Testing the harmonic approximation for a sech-type well on the line

(a) A particle on the line has H = −d²/dx² + V with V = −20 sech⁴x (ħ²/2m = 1). E₀ is its lowest energy. Let C be the estimate of E₀ from the harmonic approximation at the minimum of V. Prove or refute the claim E₀ ≥ C.
(b) As in (a), with V = −36 sech⁴x.

Bounds are rounded outwards (lower ones down, upper ones up), and in the proof C is rounded towards E₀. Gaps and percentages come from the rounded numbers as printed.

(a) The ground state has no node, so work among even states. Put y = sech²x ∈ (0, 1], so that y′ = −2y tanh x, tanh²x = 1 − y and V = −20y².

V is least at x = 0, where V ≈ −20 + 40x², a 1-dimensional oscillator. So C = −20 + √40 = 2√10 − 20 > −13.68.

The state ψ = (sech x)^a has ⟨yⁿ⁺¹⟩/⟨yⁿ⟩ = 2(a + n)/(2a + 2n + 1), and kinetic energy a²/(2a + 1). So ⟨H⟩ = a²/(2a + 1) − 80a(a + 1)/((2a + 1)(2a + 3)), which has a minimum near a = 5.15, and a = 5 gives E₀ ≤ 25/11 − 2400/143 = −2075/143 < −14.51. That is less than C, so the claim is false.

A valid lower bound. For real W(x), integrating ‖ψ′ + Wψ‖² by parts gives H = A†A + U, with A = d/dx + W and U = V + W′ − W². As A†A ≥ 0, E₀ ≥ inf U, and a number lies under U if the difference can be written with no negative term. With W = ay tanh x, U = −2ay + (−a² + 3a − 20)y² + a²y³, and inf U is largest near a = 5.16. For W = (11y/2) tanh x,
  W′ = 33y²/2 − 11y and W² = 121y²/4 − 121y³/4
  U = −11y − 135y²/4 + 121y³/4
  U + 61/4 = 61/4 − 11y − 135y²/4 + 121y³/4 = (y − 7/8)²(275/16 + 121y/4) + (1 − y)(533/256 − 2y) + 9/1024 ≥ 0
so E₀ ≥ −61/4 = −15.25.

So −15.25 ≤ E₀ ≤ −14.51, a gap of 14% of the zero-point energy (5.48). Numerically (uncertified) E₀ ≈ −14.517. On the same scale the lower bound misses it by 13%, and the upper by 0.13%. C ≈ −13.675 lies above the numerical E₀ by 15% of that scale.

(b) Put y = sech²x ∈ (0, 1], so that y′ = −2y tanh x, tanh²x = 1 − y and V = −36y².

V is least at x = 0, where V ≈ −36 + 72x², a 1-dimensional oscillator. So C = −36 + √72 = 6√2 − 36 > −27.515.

The state ψ = (sech x)^a has ⟨yⁿ⁺¹⟩/⟨yⁿ⟩ = 2(a + n)/(2a + 2n + 1), and kinetic energy a²/(2a + 1). So ⟨H⟩ = a²/(2a + 1) − 144a(a + 1)/((2a + 1)(2a + 3)), which has a minimum near a = 7.29, and a = 7 gives E₀ ≤ 49/15 − 2688/85 = −7231/255 < −28.356. That is less than C, so the claim is false.

A valid lower bound. With W = (a + by) tanh x, U = −a² + (a² − 2ab + a − 2b)y + (2ab − b² + 3b − 36)y² + b²y³, and inf U is largest near a = 5.33 and b = 2.29. For W = (213/40 + 23y/10) tanh x,
  W′ = 29y/40 + 69y²/10 and W² = 45369/1600 − 6177y/1600 − 3841y²/200 − 529y³/100
  U = −45369/1600 + 7337y/1600 − 1979y²/200 + 529y³/100
  U + 142/5 = (529/100)y(y − 1979/2116)² + (71/1600 − 1099y/26450) ≥ 0
so E₀ ≥ −142/5 = −28.4.

So −28.400 ≤ E₀ ≤ −28.356, a gap of 0.58% of the zero-point energy (7.63). Numerically (uncertified) E₀ ≈ −28.3662. On the same scale the lower bound misses it by 0.44%, and the upper by 0.13%. C ≈ −27.5147 lies above the numerical E₀ by 11% of that scale.